Casimir inequalities for the spin-(½, 1) Heisenberg comb

Each cell n ∈ ℤ has spins aₙ and bₙ of lengths ½ and 1 (ħ = 1), and

H = Σₙ [aₙ·aₙ₊₁ + aₙ·bₙ].

Bound the ground-state energy per cell, e, in exact rationals by adding angular momenta.

Bounds and percentage ranges are rounded outwards (lower ends down, upper ends up), but a fraction's decimal after ≈ is rounded to the nearest. The gap and percentages come from the printed bounds.

Averaged over n, let x = ⟨aₙ·aₙ₊₁⟩ and y = ⟨aₙ·bₙ⟩, so that e = x + y. A block here is two groups of spins, with one coupling inside each and one between them. The pairs in a group of total length A add up to [A(A + 1) − Σs(s + 1)]/2, and groups of lengths A ≥ B have a scalar product in [−B(A + 1), AB]. A block's lowest level is a linear inequality on the means, and a linear program combines these.

Single bonds give x ≥ −3/4 and y ≥ −1, so e ≥ −3/4 − 1 = −7/4 = −1.75.

Blocks of three spins:
- a₁·(b₁ + a₂) ≥ −½×(3/2 + 1), so x + y ≥ −5/4 (the last optimum had −7/4).
Then e = (x + y) ≥ −5/4 = −1.25. An optimal point is x = −1/2, y = −3/4. Such blocks of four, five or six gain nothing in x and y alone.

All two-group blocks of up to six among seven consecutive spins (ordered a₁, b₁, a₂, …), with 10 unknowns, stay at −5/4.

From above, take products of blocks in which two groups at full length are coupled to their least total spin. The projection theorem gives the moments, and a bond between blocks has their product. Periods of 1, 2, 3 and 4 cells were searched.
- Single spins, repeated every two cells: point a₁, b₂ up and b₁, a₂ down. Then x = −1/4 and y = −1/2, so e ≤ −3/4 = −0.75.
- Pairs, repeated every two cells: couple b₁ with a₁ to total spin ½, pointing up, so that ⟨a₁·b₁⟩ = −1, ⟨bᶻ₁⟩ = 2/3 and ⟨aᶻ₁⟩ = −1/6; likewise b₂ with a₂, pointing down. Then x = −1/36 and y = −1, so e ≤ −37/36 ≈ −1.0278.
- Up to five spins, repeated every two cells: couple a₁ + b₂ (spin 3/2) with b₁ + a₂ (spin 3/2) to a singlet, so that, for example, ⟨a₁·a₂⟩ = −5/12, ⟨b₁·b₂⟩ = −5/3 and ⟨a₁·b₁⟩ = −5/6. Then x = (−5/12 + 0)/2 = −5/24 and y = −5/6, so e ≤ −25/24 ≈ −1.0417.

Numerically, locally translation-invariant density matrices on 9 spins certify e ≥ −1.1405 (1 s for the best cluster tried), and a matrix-product state of bond dimension 32 certifies e ≤ −1.1343 (0.8 s). The gap between the rational bounds −5/4 and −25/24 is 0.208, about 18% of |e| ≈ 1.1343. By the numerical bounds, the rational lower bound's own error is 52 to 56% of that gap.

The matrix-product state has x = −0.218 and y = −0.916 (uncertified).

With coupling J on the y bonds, e = x + Jy. Other blocks then matter too:
- a₂·(a₁ + a₃) ≥ −½×(1 + 1), so x ≥ −1/2.
- a₂·(a₁ + b₂ + a₃) ≥ −½×(2 + 1), so 2x + y ≥ −3/2.

J | optimal x, y | e ≥
0 to 1/2 | −1/2, −1/2 | −1/2 − (1/2)J
1/2 to 4 | −1/4, −1 | −1/4 − J